Temple and Schur bounds for Cr₅ as a bow tie

All 5 sites are Cr³⁺ (s = 3/2). H = Σ J Sᵢ·Sⱼ over 6 bonds (model values, cm⁻¹):
J = 20 on 1–2, 1–3, 1–4
J = 15 on 1–5
J = 6 on 4–5
J = 5 on 2–3
Bound E(S), the lowest energy of total spin S, and find the ground state's spin.

Bounds are rounded outwards (lower ones down, upper ones up), and the squared elements w and the terms of Schur's sum are rounded up. Errors and differences come from the printed numbers.

With S(…) summing spins, H is H₀ = 5 S₂·S₃ + 6 S₄·S₅ + 20 S₁·S(2,3,4,5) plus V = −5 S₁·S₅. If S(2,3), S(4,5) and S(2,3,4,5) have spins a, b and c, H₀ has Kambe's levels ε = 2.5 a(a+1) + 3 b(b+1) − 10 c(c+1) + 10 S(S+1) − 78.75. Also −5 S₁·S₅ ≥ −5×(3/2)×(3/2) = −11.25.

By Weyl, a sector's nth level is at least its nth ε − 11.25; ρ is this bound for n = 2. Its first Kambe state has ⟨H⟩ = η ≥ E, where each bond of V adds J × projection factors × the dot product of the groups it joins. V's squared elements w to other states follow from 6j symbols, and only nonzero ones are listed. Temple gives E ≥ η − Σw/(ρ − η) if η < ρ. The Schur complement gives E ≥ L if L < ρ and Σ w/(ε − 11.25 − L) ≤ η − L.

S = 9/2, 20 multiplets: (a, b, c) = (3, 3, 6) at ε = −185.25, (3, 2, 5) at −83.25, (2, 3, 5) at −80.25, (3, 3, 5) at −65.25, …
  η = −185.25 − 5×(1/4)×(−21/2) = −172.125, and ρ = −94.5.
  To (3, 2, 5) at −83.25: w = 5²×351/352 < 24.93
  To (3, 3, 5) at −65.25: w = 5²×351/704 < 12.47
  Temple: E ≥ −172.125 − 37.4/77.625 ≥ −172.607.
  Schur: L = −172.575 works, as 24.93/78.075 + 12.47/96.075 ≤ 0.3194 + 0.1298 = 0.4492 ≤ 0.45.

S = 7/2, 30 multiplets: (a, b, c) = (3, 2, 5) at ε = −173.25, (2, 3, 5) at −170.25, (3, 3, 5) at −155.25, (2, 2, 4) at −88.25, …
  η = −173.25 − 5×(1/5)×(−9) = −164.25, and ρ = −181.5.
  To (3, 3, 5) at −155.25: w = 5²×81/200 = 10.125
  To (3, 1, 4) at −85.25: w = 5²×77/50 = 38.5
  To (3, 2, 4) at −73.25: w = 5²×77/200 = 9.625
  To (3, 3, 4) at −55.25: w = 5²×7/400 = 0.4375
  Temple fails, as η ≥ ρ.
  Schur: L = −181.501 works, as 10.125/15.001 + 38.5/85.001 + 9.625/97.001 + 0.4375/115.001 ≤ 0.675 + 0.453 + 0.0993 + 0.0039 = 1.2312 ≤ 17.251. Only L < ρ stops L from rising, although V doesn't couple the first state to the second.

S = 5/2, 36 multiplets: (a, b, c) = (2, 2, 4) at ε = −158.25, (3, 1, 4) at −155.25, (1, 3, 4) at −150.25, (3, 2, 4) at −143.25, …
  η = −158.25 − 5×(1/4)×(−15/2) = −148.875, and ρ = −166.5.
  To (2, 3, 4) at −140.25: w = 5²×45/128 < 8.79
  To (2, 1, 3) at −90.25: w = 5²×81/56 < 36.17
  To (2, 2, 3) at −78.25: w = 5²×135/448 < 7.534
  To (2, 3, 3) at −60.25: w = 5²×9/896 < 0.2512
  Temple fails, as η ≥ ρ.
  Schur: L = −166.501 works, as 8.79/15.001 + 36.17/65.001 + 7.534/77.001 + 0.2512/95.001 ≤ 0.586 + 0.5565 + 0.0979 + 0.0027 = 1.2431 ≤ 17.626. Only L < ρ stops L from rising, although V doesn't couple the first state to the second.

Diagonalization certifies −172.50869 ≤ E(9/2) ≤ −172.50868. Errors from that upper end, relative to η − E ≈ −172.125 + 172.50868 = 0.38368, with Schur and Ritz keeping the lowest Kambe states exactly:
  Weyl: ≥ −196.5 (6253%)
  Temple: ≥ −172.607 (26%)
  1 state: ≥ −172.575 (17%), ≤ −172.125 (100%)
  2 to 3 states: ≥ −172.529 (5.3%), ≤ −172.391 (31%)
  5 states: ≥ −172.50882 (0.036%), ≤ −172.5067 (0.52%)
  9 states: ≥ −172.50870 (<0.01%), ≤ −172.50857 (0.029%)

For other spins Weyl gives E(3/2) ≥ −151.5 from (2, 1, 3), E(1/2) ≥ −131.5 from (1, 1, 2), E(11/2) ≥ −86.5 from (3, 3, 6), and no less for the rest. That leaves S = 7/2 and 9/2 open. With every sector diagonalized, E(9/2) ≤ −172.50868 and any other spin has E ≥ −165.3621, so 9/2 is lowest, by at least 7.14658 cm⁻¹.